Two-mode Dicke model of 2 + 50 qubits with a direct dipole coupling

Qubits with Pauli matrices X, Y, Z form groups of N = 2 and 50, and Σₛ sums over group s. They couple to two untruncated modes through q = a + a†, q′ = b + b† and yₛ = ΣₛXᵢ/√Nₛ. In units of a's quantum,
H = a†a + 2.25b†b + Σ₁Zᵢ + 2Σ₂Zᵢ + 0.5qy₁ + 0.5qy₂ + 0.2q′y₂ + 0.5y₁y₂.
Enclose the ground energy E over all spin sectors, and ⟨q²⟩.

Bounds and percentage ranges are rounded outwards (lower ends down, upper ends up), and product states' energies are rounded up. Gaps and percentage errors come from the printed numbers.

With |A|² = A†A, a†a = |a − a†|²/4 + q²/4 − 1/2, so the commuting coordinates x = (q, q′, y₁, y₂) have the potential xᵀKx/4, with K = [1, 0, 1, 1; 0, 2.25, 0, 0.4; 1, 0, 0, 1; 1, 0.4, 1, 0]. The qubits' splittings are Δ = 2, 4. If each group were an oscillator (Holstein–Primakoff), the squared frequencies would be the eigenvalues of diag(1, 2.25, 2, 4)(K + diag(0, 0, 2, 4)), so z⁴ − 26.0625z³ + 174.8725z² − 371.175z + 118.62 = 0 and z ≈ 0.386, 3.59, 5.02, 17.1. The unrounded roots estimate E as (Σ√z − 9.25)/2 − 102 ≈ −102.1813. A product state with ⟨X⟩ = 0, 0, and each mode in its best Gaussian state, gives E ≤ −102.0000. Ritz's method on 19488 permutation-symmetric states about it gives E ≤ −102.1719, a gain of C ≈ 0.172.

From below, subtract |A|²/4 for one operator A on each mode and each qubit, as if the ground state were a Gaussian in x.
For a: A = (a − a†) + 0.815q − 0.015q′ + 0.326y₁ + 0.191y₂. Its commutator leaves (0.815 − 1)/2 = −0.0925.
For b: A = 1.5(b − b†) − 0.022q + 1.494q′ − 0.014y₁ + 0.098y₂. Its commutator leaves (2.241 − 2.25)/2 = −0.0045.
For a qubit of group 1: A = −icY + 1.478(X − y₁/√2) + (0.435q − 0.012q′ + 1.404y₁ + 0.215y₂)/√2. Its own X has the weight 1.478 + (1.404 − 1.478)/2 = 1.441, so c = 2/1.441 ≈ 1.38793 makes the commutator supply Z. In the sum over the group, Σ(X − y/√N)² = N − y² and its cross terms cancel, so the group costs 2(c² + 1.478²)/4 ≤ 2.0555.
For a qubit of group 2: A = −icY + 2.002(X − y₂/√50) + (0.381q + 0.131q′ + 0.322y₁ + 1.978y₂)/√50. Its own X has the weight 2.002 + (1.978 − 2.002)/50 = 2.00152, so c = 4/2.00152 ≈ 1.998481, and the cost is 50(c² + 2.002²)/4 ≤ 100.0242.
Let W's rows be the linear forms in x that end each A. What is left of K is
K + diag(0, 0, 1.478², 2.002²) − WᵀW = [0.000905, 0.000402, 0.00058, −0.000652; 0.000402, 0.000434, 0.000472, −0.000085; 0.00058, 0.000472, 0.003112, 0.00033; −0.000652, −0.000085, 0.00033, 0.00321].
That is positive semidefinite, with the nonzero pivots 9.1e-4, 2.6e-4, 0.0026, 0.0024, so E ≥ −0.0925 − 0.0045 − 2.0555 − 100.0242 = −102.1767.

With more digits, and with parts of W left out:
restriction | lower bound | gap/C | time
no x in the modes' A (adiabatic) | −103.668 | 8.7 | 10 ms
W diagonal | −103.206 | 6.0 | 10 ms
no q or q′ in the qubits' A | −102.554 | 2.2 | 10 ms
no y in the modes' A | −102.219 | 0.27 | 10 ms
no restriction | −102.1745 | 0.015 | 10 ms
The oscillator estimate is too low by 3.9% to 5.5% of C.

Re-optimized squares give H + 0.05q² ≥ −102.1087 and H − 0.05q² ≥ −102.2564. Subtracting E ≤ −102.1719 and dividing shows 1.264 ≤ ⟨q²⟩ ≤ 1.69 in the ground state, where a's vacuum has 1.

With one thing changed, and C taken afresh in each row:
change | product state's ⟨X⟩ | its energy | oscillator estimate | E | gap/C
mode–qubit couplings × 0.25 | 0, 0 | −102.00000 | −102.05040 | [−102.04955, −102.04939] | 0.0032
× 0.5 | 0, 0 | −102.00000 | −102.07242 | [−102.07106, −102.07074] | 0.0045
× 0.75 | 0, 0 | −102.00000 | −102.11287 | [−102.11016, −102.10933] | 0.0076
× 1.5 | 0.783, 0.121 | −102.232 | unstable | [−102.637, −102.537] | 0.33
× 2 | 0.989, 0.641 | −110.520 | unstable | [−110.878, −110.650] | 1.8
each N × 4 | 0, 0 | −408.00000 | −408.18126 | [−408.17936, −408.17843] | 0.0052
each N × 20 | 0, 0 | −2040.00000 | −2040.18126 | [−2040.18089, −2040.18065] | 0.0013